Spectral gap of a quantum graph with 13 vertices and 21 wires

The wires are AC, AJ, CI, CK, CL, DJ, EF, EH, FG, HI of length 1; AB, AD, BE, BH, DM, FH, GJ, GL, IK, JL, KL of length 2. The Hamiltonian is −d²/dx², with ψ continuous and outgoing slopes that add up to zero at each vertex, so λ₁ = 0. Bound the gap λ₂. Does deleting a wire raise it or lower it?

Bounds are rounded outwards (lower ones down, upper ones up). Percentages and ratios come from the printed bounds.

Cutting DM disconnects the graph, so rearrangement compares it only with an interval of the same length 32 (Nicaise): λ₂ ≥ π²/1024 ≥ 0.00963.

From above, take ψ linear on each wire, with A = 2, B = −4, C = 0, D = 8, E = −5, F = −4, G = −1, H = −5, I = −2, J = 4, K = 0, L = 1, M = 12.

wire | ℓ | ∫ψ′² | ∫ψ | ∫ψ²
AB | 2 | 18 | −2 | 8
AC | 1 | 4 | 1 | 4/3
AD | 2 | 18 | 10 | 56
AJ | 1 | 4 | 3 | 28/3
BE | 2 | 1/2 | −9 | 122/3
BH | 2 | 1/2 | −9 | 122/3
CI | 1 | 4 | −1 | 4/3
CK | 1 | 0 | 0 | 0
CL | 1 | 1 | 1/2 | 1/3
DJ | 1 | 16 | 6 | 112/3
DM | 2 | 8 | 20 | 608/3
EF | 1 | 1 | −9/2 | 61/3
EH | 1 | 0 | −5 | 25
FG | 1 | 9 | −5/2 | 7
FH | 2 | 1/2 | −9 | 122/3
GJ | 2 | 25/2 | 3 | 26/3
GL | 2 | 2 | 0 | 2/3
HI | 1 | 9 | −7/2 | 13
IK | 2 | 2 | −2 | 8/3
JL | 2 | 9/2 | 5 | 14
KL | 2 | 1/2 | 1 | 2/3
all | 32 | 115 | 2 | 1591/3

With its mean removed, λ₂ ≤ 115/(1591/3 − 2²/32) = 552/2545 ≤ 0.2169.

On all such functions, ∫ψ′² − 0.21∫ψ² has the diagonal (2.58, 1.08, 3.72, 1.65, 2.22, 2.22, 1.65, 2.58, 2.22, 2.58, 1.65, 2.01, 0.36) and the off-diagonals −1.035 for ℓ = 1 and −0.57 for ℓ = 2. Of its pivots 2.58, 0.954, 3.25, 1.49, 1.87, 1.65, 0.999, −0.594, 4.13, 1.48, 1.18, 1.34, 0.010, one is negative, so these functions' gap exceeds 0.21. The rest of a general ψ vanishes at the vertices, adds its energy without a cross term, and costs at least π²/4. By Cauchy–Schwarz, 1/λ₂ ≤ 1/0.21 + 4/π², so λ₂ ≥ 0.1935. Dividing the wires into equal elements, the same two arguments give:

length | nodes | lower | upper | width/upper | time
1 | 24 | 0.2005 | 0.2047 | 2.1% | 2 ms
1/2 | 56 | 0.2010 | 0.2022 | 0.59% | 2 ms
1/4 | 120 | 0.20123 | 0.20150 | 0.13% | 7 ms
1/8 | 248 | 0.201269 | 0.201334 | 0.032% | 40 ms

On a wire of length ℓ, a solution of energy k² is fixed by its end values, which allows an exact count. The number of levels below k² is Σ⌊kℓ/π⌋ plus the number of negative Gaussian pivots of the vertex matrix with diagonal Σ cot kℓ and off-diagonals −1/sin kℓ.

Here every kℓ is below π, so only the pivots count.

k | pivots, A to M | count
0.44864 | 5.75, 2.11, 7.26, 3.30, 4.15, 3.67, 2.23, −1.43, 8.85, 3.26, 2.61, 2.90, 3.0×10⁻⁵ | 1
0.44865 | 5.75, 2.11, 7.26, 3.30, 4.15, 3.67, 2.23, −1.43, 8.85, 3.26, 2.61, 2.90, −5.1×10⁻⁵ | 2

The count alone gives 0.2012778 ≤ λ₂ ≤ 0.2012869, and its lower bound is 21 times the first one.

Deleting a wire removes both a connection and some length. The same count is repeated for each wire that lies on a loop.

deleted | trial ψ at its vertices | new λ₂ ≥ | new λ₂ ≤ | change of midpoint
AB | 2, −4 | 0.14022 | 0.14023 | −30%
AD | 2, 8 | 0.18276 | 0.18277 | −9.2%
GJ | −1, 4 | 0.16718 | 0.16719 | −17%
DJ | 8, 4 | 0.13441 | 0.13442 | −33%
FG | −4, −1 | 0.12968 | 0.12969 | −36%
HI | −5, −2 | 0.13138 | 0.13139 | −35%
JL | 4, 1 | 0.18682 | 0.18683 | −7.2%
AC | 2, 0 | 0.16032 | 0.16033 | −20%
AJ | 2, 4 | 0.19340 | 0.19341 | −3.9%
CI | 0, −2 | 0.17603 | 0.17604 | −13%
GL | −1, 1 | 0.19445 | 0.19446 | −3.4%
IK | −2, 0 | 0.19638 | 0.19639 | −2.4%
BE | −4, −5 | 0.21175 | 0.21176 | +5.2%
BH | −4, −5 | 0.21209 | 0.21210 | +5.4%
CL | 0, 1 | 0.19911 | 0.19912 | −1.1%
EF | −5, −4 | 0.19941 | 0.19942 | −0.93%
FH | −4, −5 | 0.21447 | 0.21448 | +6.6%
KL | 0, 1 | 0.19892 | 0.19894 | −1.2%
CK | 0, 0 | 0.19965 | 0.19966 | −0.81%
EH | −5, −5 | 0.20976 | 0.20977 | +4.2%

Among these, the largest rise is 6.6%, for FH, and the largest fall is 36%, for FG.